CO₄³⁷⁺ as a regular pentagon: a two-sided bound from Temple's inequality, with the next level bounded by Sturmians

An electron moves around these fixed nuclei, with positions (x, y, z) in bohr:
  1: charge 6 at (0.154, 0, 0)
  2: charge 8 at (0.06, 0.129, 0)
  3: charge 8 at (−0.092, 0.08, 0)
  4: charge 8 at (−0.092, −0.08, 0)
  5: charge 8 at (0.06, −0.129, 0)
E is the ground-state energy. In atomic units, without the constant repulsion between the nuclei, H = −∇²/2 + V, where V is the sum over the nuclei of −(charge)/(distance from the nucleus). Write Δ for ∇².
A variational calculation with many Gaussians gives E ≈ −205.48 (computed). It guides the search, but the proof does not rely on it. The task is to bound E from both sides, without a basis set. Proved bounds are rounded outwards at each step, and the window comes from the printed bounds.

Let E₁ be the next level among states that are even in y and z, as the lowest one is. On these states (H − E)(H − E₁) ≥ 0, as no level lies between. For a trial state with mean ⟨H⟩ < E₁ and variance σ² = ⟨H²⟩ − ⟨H⟩², that gives
  ⟨H⟩ − σ²/(E₁ − ⟨H⟩) ≤ E ≤ ⟨H⟩ (Temple's inequality).
E₁ may be replaced by a proved lower bound that is still above ⟨H⟩, but not by a variational estimate, which is too high. So first bound E₁ from below.

Let T = (k² − ∇²)/2. By the Birman–Schwinger principle, H has as many levels below −k²/2 as −kT⁻¹V has eigenvalues above k. For one nucleus of charge Z, that operator's eigenvalues are Z/n, and its eigenfunctions are the Sturmians of shell n, which are hydrogen-like orbitals that all have the exponent k. Keep the shells n ≤ N on each nucleus, and raise its other eigenvalues to Z/(N + 1). In the inner product ⟨f|T|g⟩, that gives
  −kT⁻¹V ≤ C + F,
where the number C is the sum of Z/(N + 1) over the nuclei, and F is the sum of Z(1/n − 1/(N + 1)) times the projection on each shell that is kept. F has finite rank, so its eigenvalues are those of a small matrix of the Sturmians' overlaps. These are polynomials times exponentials, such as (1 + kR) exp(−kR) for two 1s Sturmians a distance R apart. If C plus F's second largest eigenvalue on these states is at most k, then E₁ ≥ −k²/2. Each step tries one more shell on each group of nuclei, up to N = 3, and keeps the best if it gains enough. Here are the smallest such k, rounded up, as shells are added, where N is listed for the groups of nuclei {1}, {2, 5} and {3, 4}:
  N | size of the matrix | C | k | F's two largest eigenvalues | −k²/2, rounded down
  1, 1, 1 | 3 | 19.000 | 22.9 | 4.961, 3.865 | −263
  2, 1, 1 | 5 | 18.000 | 22.2 | 5.349, 4.184 | −247
  1, 2, 1 | 6 | 16.333 | 20.9 | 6.463, 4.494 | −219 (kept)
  1, 1, 2 | 6 | 16.333 | 20.9 | 6.880, 4.524 | −219
  2, 2, 1 | 8 | 15.333 | 20.1 | 7.166, 4.715 | −203
  1, 3, 1 | 12 | 15.000 | 20.3 | 7.572, 5.207 | −207
  1, 2, 2 | 9 | 13.667 | 19.2 | 8.494, 5.475 | −185 (kept)
  2, 2, 2 | 11 | 12.667 | 18.5 | 9.258, 5.808 | −172 (kept)
  1, 3, 2 | 15 | 12.333 | 18.7 | 9.774, 6.263 | −175
  1, 2, 3 | 15 | 12.333 | 18.7 | 9.884, 6.344 | −175
  3, 2, 2 | 15 | 12.167 | 18.3 | 9.765, 6.062 | −168
  2, 3, 2 | 17 | 11.333 | 18.1 | 10.591, 6.670 | −164 (kept)
  2, 2, 3 | 17 | 11.333 | 18.1 | 10.647, 6.731 | −164
  3, 3, 2 | 21 | 10.833 | 17.9 | 11.131, 6.972 | −161
  2, 3, 3 | 23 | 10.000 | 17.7 | 12.029, 7.633 | −157 (kept)
  3, 3, 3 | 27 | 9.500 | 17.5 | 12.585, 7.932 | −154 (kept)
At k = 17.5, the condition was verified in interval arithmetic, which proves E₁ ≥ −154.

Terms that are alike share a coefficient, and are written as sums:
  Σ is over all the nuclei
  Σ_A is over nucleus 1
  Σ_B is over nuclei 2 and 5
  Σ_K is over the pairs (1, 2) and (1, 5), 0.16 apart
  Σ_L is over the pairs (2, 3) and (5, 4), 0.16 apart
  Σ_M is over the pair (3, 4), 0.16 apart
Inside a sum, a is the electron's distance from the first nucleus and b from the second. So |∇a| = 1 and Δa = 2/a, and c = ∇a·∇b is the cosine of the angle between the directions to the two nuclei. Also r² = x² + y² + z².

Now take ψ = P, with P a combination of Slater-like functions, so that Hψ = VP − ΔP/2. The variance is the mean square of Hψ/ψ − ⟨H⟩, the deviation of the local energy. The tables of regions show where that is large, but do not steer the search. Each round scans a fixed list of functions, with exponents and constants sized from the variational calculation, skipping any that are nearly combinations of those in use. Of the candidates that do not raise ⟨H⟩ too far, it keeps the one that gives the least σ². The others shown are sampled afterwards, favouring a low σ² or ⟨H⟩ but leaving out near-ties with the one kept. These rounds are only computed, and the last state is then treated rigorously.

Using the computed E, draw an exponent at random near 0.9√(−2E), and round it. Start with equal orbitals on all the nuclei, P = Σ(exp(−18a)).
Then ⟨H⟩ ≈ −189 and σ² ≈ 15000. Temple's correction is about 15000/35 ≈ 430.

Round 1. The variance comes from these regions:
  region | probability | share of σ² | mean deviation there
  within 0.05 of nucleus 1 | 4% | 26% | 180
  within 0.05 of nucleus 2 or 5 | 9% | 31% | 130
  within 0.05 of nucleus 3 or 4 | 8% | 30% | 120
  in between | 77% | 13% | −37
  over 0.2 from every nucleus | 2% | under 0.5% | −26
Some of the candidates have these Laplacians:
  f = Σ_M(exp(−30a − 30b)), Δf = Σ_M((−60/a − 60/b + 1800(1 + c)) exp(−30a − 30b)).
  f = exp(−30√(0.05 + r²)), Δf = (900r²/(0.05 + r²) + 30r²/((0.05 + r²)√(0.05 + r²)) − 90/√(0.05 + r²)) exp(−30√(0.05 + r²)).
  f = exp(−18√(0.05 + r²)), Δf = (324r²/(0.05 + r²) + 18r²/((0.05 + r²)√(0.05 + r²)) − 54/√(0.05 + r²)) exp(−18√(0.05 + r²)).
With the coefficients that minimize σ² for each of the 90 candidates, the results include:
  function | its coefficient | ⟨H⟩ | σ²
  Σ_M(exp(−30a − 30b)) | −20 | −188.49 | 14300
  exp(−30√(0.05 + r²)) | 1600 | −200.82 | 1470
  exp(−18√(0.05 + r²)) | 97 | −203.55 | 529
Keep exp(−18√(0.05 + r²)). Rounded, P = Σ(exp(−18a)) + 100 exp(−18√(0.05 + r²)).
Then ⟨H⟩ ≈ −204 and σ² ≈ 530. Temple's correction is about 530/50 ≈ 11.

Round 2. The variance comes from these regions:
  region | probability | share of σ² | mean deviation there
  within 0.05 of nucleus 1 | 2% | 19% | 27
  within 0.05 of nucleus 2 or 5 | 4% | 10% | −28
  within 0.05 of nucleus 3 or 4 | 5% | 14% | −35
  in between | 85% | 50% | 1
  over 0.2 from every nucleus | 4% | 7% | 29
Some of the candidates have these Laplacians:
  f = Σ_L(exp(−18a − 9b)), Δf = Σ_L((−36/a − 18/b + 405 + 324c) exp(−18a − 9b)).
  f = Σ_L(exp(−14.4a − 3.6b)), Δf = Σ_L((−28.8/a − 7.2/b + 12.96(17 + 8c)) exp(−14.4a − 3.6b)).
  f = z² exp(−18√(0.02 + r²))/(0.02 + r²), Δf = (2/(0.02 + r²) − 126z²/((0.02 + r²)√(0.02 + r²)) − 14z²/(0.02 + r²)² + 324r²z²/(0.02 + r²)² + 90r²z²/((0.02 + r²)²√(0.02 + r²)) + 8r²z²/(0.02 + r²)³) exp(−18√(0.02 + r²)).
  f = Σ_L(exp(−9a − 9b)), Δf = Σ_L((−18/a − 18/b + 162 + 162c) exp(−9a − 9b)).
  f = Σ_L(exp(−15a − 15b)), Δf = Σ_L((−30/a − 30/b + 450 + 450c) exp(−15a − 15b)).
  f = y² exp(−18√(0.05 + r²))/(0.05 + r²), Δf = (2/(0.05 + r²) − 126y²/((0.05 + r²)√(0.05 + r²)) − 14y²/(0.05 + r²)² + 324r²y²/(0.05 + r²)² + 90r²y²/((0.05 + r²)²√(0.05 + r²)) + 8r²y²/(0.05 + r²)³) exp(−18√(0.05 + r²)).
With the coefficients that minimize σ² for each of the 89 candidates, the results include:
  function | its coefficient | ⟨H⟩ | σ²
  Σ_L(exp(−18a − 9b)) | 1.2 | −203.80 | 481
  Σ_L(exp(−14.4a − 3.6b)) | 0.72 | −203.77 | 477
  z² exp(−18√(0.02 + r²))/(0.02 + r²) | −17 | −204.54 | 348
  Σ_L(exp(−9a − 9b)) | 3.6 | −204.32 | 299
  Σ_L(exp(−15a − 15b)) | 4.1 | −204.09 | 387
  y² exp(−18√(0.05 + r²))/(0.05 + r²) | 50 | −203.57 | 495
Keep Σ_L(exp(−9a − 9b)). Rounded, P = Σ(exp(−18a)) + 100 exp(−18√(0.05 + r²)) + 4 Σ_L(exp(−9a − 9b)).
Then ⟨H⟩ ≈ −204.3 and σ² ≈ 300. Temple's correction is about 300/50 ≈ 6.0.

Round 3. The variance comes from these regions:
  region | probability | share of σ² | mean deviation there
  within 0.05 of nucleus 1 | 1% | 12% | within ±0.5
  within 0.05 of nucleus 2 or 5 | 5% | 8% | −3
  within 0.05 of nucleus 3 or 4 | 6% | 12% | −17
  in between | 85% | 62% | within ±0.5
  over 0.2 from every nucleus | 3% | 6% | 22
Some of the candidates have these Laplacians:
  f = Σ_M(exp(−9a − 9b)), Δf = Σ_M((−18/a − 18/b + 162 + 162c) exp(−9a − 9b)).
  f = Σ_L((a − b) exp(−18a)), Δf = Σ_L((2/a − 2/b − 72 + 36b/a + 324a − 324b + 36c) exp(−18a)).
  f = Σ_M(exp(−18a − 9b) + exp(−9a − 18b)), Δf = Σ_M((−36/a − 18/b + 405 + 324c) exp(−18a − 9b) + (−18/a − 36/b + 405 + 324c) exp(−9a − 18b)).
  f = Σ_A(a exp(−30a)), Δf = Σ_A((2/a − 120 + 900a) exp(−30a)).
  f = Σ_A(exp(−18a)/(0.1 + a)), Δf = Σ_A((−36/(a(0.1 + a)) + 324/(0.1 + a) − 2/(a(0.1 + a)²) + 36/(0.1 + a)² + 2/(0.1 + a)³) exp(−18a)).
With the coefficients that minimize σ² for each of the 88 candidates, the results include:
  function | its coefficient | ⟨H⟩ | σ²
  Σ_M(exp(−9a − 9b)) | 4.9 | −204.26 | 175
  Σ_L((a − b) exp(−18a)) | no gain (meaning under about 1%)
  Σ_M(exp(−18a − 9b) + exp(−9a − 18b)) | 2.3 | −204.52 | 207
  Σ_A(a exp(−30a)) | 7.4 | −204.44 | 260
  z² exp(−18√(0.02 + r²))/(0.02 + r²) | −16 | −204.84 | 212
  Σ_A(exp(−18a)/(0.1 + a)) | −0.028 | −204.38 | 261
Keep Σ_M(exp(−9a − 9b)). Rounded, P = Σ(exp(−18a)) + 100 exp(−18√(0.05 + r²)) + 4.9 Σ_L(exp(−9a − 9b)) + 5 Σ_M(exp(−9a − 9b)).
Then ⟨H⟩ ≈ −204.2 and σ² ≈ 180. Temple's correction is about 180/50 ≈ 3.6.

Round 4. The variance comes from these regions:
  region | probability | share of σ² | mean deviation there
  within 0.05 of nucleus 1 | 1% | 12% | −12
  within 0.05 of nucleus 2 or 5 | 4% | 11% | −12
  within 0.05 of nucleus 3 or 4 | 7% | 3% | 2
  in between | 85% | 68% | within ±0.5
  over 0.2 from every nucleus | 3% | 6% | 18
Some of the candidates have these Laplacians:
  f = Σ_L(exp(−3.6a − 14.4b)), Δf = Σ_L((−7.2/a − 28.8/b + 12.96(17 + 8c)) exp(−3.6a − 14.4b)).
  f = Σ_B(a exp(−60a)), Δf = Σ_B((2/a − 240 + 3600a) exp(−60a)).
  f = Σ_M(ab exp(−15a − 15b)), Δf = Σ_M((2a/b + 2b/a − 30a(2 + c) − 30b(2 + c) + 2c + 450ab(1 + c)) exp(−15a − 15b)).
  f = Σ_K(exp(−9a − 9b)), Δf = Σ_K((−18/a − 18/b + 162 + 162c) exp(−9a − 9b)).
  f = Σ_K(exp(−9a − 18b)), Δf = Σ_K((−18/a − 36/b + 405 + 324c) exp(−9a − 18b)).
With the coefficients that minimize σ² for each of the 87 candidates, the results include:
  function | its coefficient | ⟨H⟩ | σ²
  Σ_L(exp(−3.6a − 14.4b)) | no gain
  Σ_B(a exp(−60a)) | 2.4 | −204.29 | 173
  Σ_M(ab exp(−15a − 15b)) | no gain
  Σ_K(exp(−9a − 9b)) | 4.5 | −205.11 | 97.6
  Σ_K(exp(−9a − 18b)) | 2.3 | −204.53 | 136
Keep Σ_K(exp(−9a − 9b)). Rounded, P = Σ(exp(−18a)) + 140 exp(−18√(0.05 + r²)) + 10 Σ_L(exp(−9a − 9b)) + 9 Σ_M(exp(−9a − 9b)) + 4 Σ_K(exp(−9a − 9b)).
Then ⟨H⟩ ≈ −205.1 and σ² ≈ 100. Temple's correction is about 100/51 ≈ 2.0.

Round 5. The variance comes from these regions:
  region | probability | share of σ² | mean deviation there
  within 0.05 of nucleus 1 | 1% | 15% | 13
  within 0.05 of nucleus 2 or 5 | 4% | 9% | −9
  within 0.05 of nucleus 3 or 4 | 7% | 5% | −4
  in between | 85% | 64% | within ±0.5
  over 0.2 from every nucleus | 3% | 7% | 15
Some of the candidates have these Laplacians:
  f = Σ_B(a² exp(−18a)), Δf = Σ_B((6 − 108a + 324a²) exp(−18a)).
  f = Σ_L((a − b)² exp(−9a − 9b)), Δf = Σ_L((4(a − b)/a − 18(a − b)²/a − 4(a − b)/b − 18(a − b)²/b + 4(1 − c) + 162(1 + c)(a − b)²) exp(−9a − 9b)).
  f = Σ_M((a² − b²) exp(−30a) + (b² − a²) exp(−30b)), Δf = Σ_M((−180a + 60b²/a + 900a² − 900b² + 120bc) exp(−30a) + (60a²/b − 180b − 900a² + 120ac + 900b²) exp(−30b)).
  f = Σ_K(b exp(−18a)), Δf = Σ_K((2/b − 36b/a + 324b − 36c) exp(−18a)).
  f = r² exp(−18√(0.02 + r²)), Δf = (6 + 324r⁴/(0.02 + r²) + 18r⁴/((0.02 + r²)√(0.02 + r²)) − 126r²/√(0.02 + r²)) exp(−18√(0.02 + r²)).
With the coefficients that minimize σ² for each of the 86 candidates, the results include:
  function | its coefficient | ⟨H⟩ | σ²
  Σ_B(a² exp(−18a)) | −63 | −205.19 | 84.4
  Σ_L((a − b)² exp(−9a − 9b)) | 680 | −205.21 | 53.9
  Σ_M((a² − b²) exp(−30a) + (b² − a²) exp(−30b)) | −7.8 | −205.13 | 92.8
  Σ_K(b exp(−18a)) | −2.6 | −205.22 | 55.6
  r² exp(−18√(0.02 + r²)) | −330 | −205.32 | 70.1
Keep Σ_L((a − b)² exp(−9a − 9b)). Rounded, P = Σ(exp(−18a)) + 900 exp(−18√(0.05 + r²)) + 60 Σ_L(exp(−9a − 9b)) + 50 Σ_M(exp(−9a − 9b)) + 34 Σ_K(exp(−9a − 9b)) + 700 Σ_L((a − b)² exp(−9a − 9b)).
Then ⟨H⟩ ≈ −205.2 and σ² ≈ 54. Temple's correction is about 54/51 ≈ 1.1.

Round 6. The variance comes from these regions:
  region | probability | share of σ² | mean deviation there
  within 0.05 of nucleus 1 | 1% | 1% | −1
  within 0.05 of nucleus 2 or 5 | 5% | 3% | −2
  within 0.05 of nucleus 3 or 4 | 6% | 5% | −5
  in between | 85% | 76% | within ±0.5
  over 0.2 from every nucleus | 3% | 15% | 16
Some of the candidates have these Laplacians:
  f = Σ_L((a² − b²) exp(−60a)), Δf = Σ_L((−360a + 120b²/a + 3600a² − 3600b² + 240bc) exp(−60a)).
With the coefficients that minimize σ² for each of the 85 candidates, the results include:
  function | its coefficient | ⟨H⟩ | σ²
  r² exp(−18√(0.02 + r²)) | −2700 | −205.449 | 19.4
  Σ_L((a² − b²) exp(−60a)) | 9.4 | −205.203 | 53.0
  Σ_K(exp(−9a − 18b)) | no gain
Keep r² exp(−18√(0.02 + r²)). Rounded, P = Σ(exp(−18a)) + 1200 exp(−18√(0.05 + r²)) + 73 Σ_L(exp(−9a − 9b)) + 60 Σ_M(exp(−9a − 9b)) + 42 Σ_K(exp(−9a − 9b)) + 900 Σ_L((a − b)² exp(−9a − 9b)) − 2700r² exp(−18√(0.02 + r²)).
Then ⟨H⟩ ≈ −205.44 and σ² ≈ 20. Temple's correction is about 20/51 ≈ 0.39.

Round 7. The variance comes from these regions:
  region | probability | share of σ² | mean deviation there
  within 0.05 of nucleus 1 | 2% | 2% | 0.6
  within 0.05 of nucleus 2 or 5 | 5% | 16% | 1
  within 0.05 of nucleus 3 or 4 | 6% | 8% | −2
  in between | 85% | 71% | 0.1
  over 0.2 from every nucleus | 2% | 3% | within ±0.5
Some of the candidates have these Laplacians:
  f = Σ_K((b − a) exp(−18b)), Δf = Σ_K((−2/a + 2/b − 72 + 36a/b − 324a + 324b + 36c) exp(−18b)).
  f = Σ_B(a exp(−18a)), Δf = Σ_B((2/a − 72 + 324a) exp(−18a)).
  f = Σ_M(exp(−3.6a − 14.4b) + exp(−14.4a − 3.6b)), Δf = Σ_M((−7.2/a − 28.8/b + 12.96(17 + 8c)) exp(−3.6a − 14.4b) + (−28.8/a − 7.2/b + 12.96(17 + 8c)) exp(−14.4a − 3.6b)).
  f = Σ_L(exp(−18a)/(0.1 + b)), Δf = Σ_L((−36/(a(0.1 + b)) + 324/(0.1 + b) − 2/(b(0.1 + b)²) + 36c/(0.1 + b)² + 2/(0.1 + b)³) exp(−18a)).
With the coefficients that minimize σ² for each of the 84 candidates, the results include:
  function | its coefficient | ⟨H⟩ | σ²
  Σ_L((a − b) exp(−18a)) | 11 | −205.453 | 16.4
  Σ_K((b − a) exp(−18b)) | 7.2 | −205.453 | 15.7
  Σ_B(a exp(−18a)) | 19 | −205.454 | 15.0
  Σ_L(exp(−3.6a − 14.4b)) | 5.7 | −205.450 | 17.4
  Σ_M(exp(−3.6a − 14.4b) + exp(−14.4a − 3.6b)) | 10 | −205.452 | 16.6
  z² exp(−18√(0.02 + r²))/(0.02 + r²) | −35 | −205.460 | 15.7
  Σ_L(exp(−18a)/(0.1 + b)) | −0.78 | −205.454 | 15.7
Keep Σ_B(a exp(−18a)). Rounded, P = Σ(exp(−18a)) + 800 exp(−18√(0.05 + r²)) + 48 Σ_L(exp(−9a − 9b)) + 35 Σ_M(exp(−9a − 9b)) + 27 Σ_K(exp(−9a − 9b)) + 630 Σ_L((a − b)² exp(−9a − 9b)) − 2000r² exp(−18√(0.02 + r²)) + 20 Σ_B(a exp(−18a)).
Then ⟨H⟩ ≈ −205.45 and σ² ≈ 15. Temple's correction is about 15/51 ≈ 0.29.
One more round still finds a gain, but only seven rounds were planned, so stop here.

For the last state kept, integration with interval arithmetic on boxes, with separate bounds at the nuclei and far away, gives −205.481 ≤ ⟨H⟩ ≤ −205.424 and σ² ≤ 15.5. Temple's correction is at most 15.5/51.4 ≤ 0.302, which proves −205.783 ≤ E ≤ −205.424, a window of 0.36.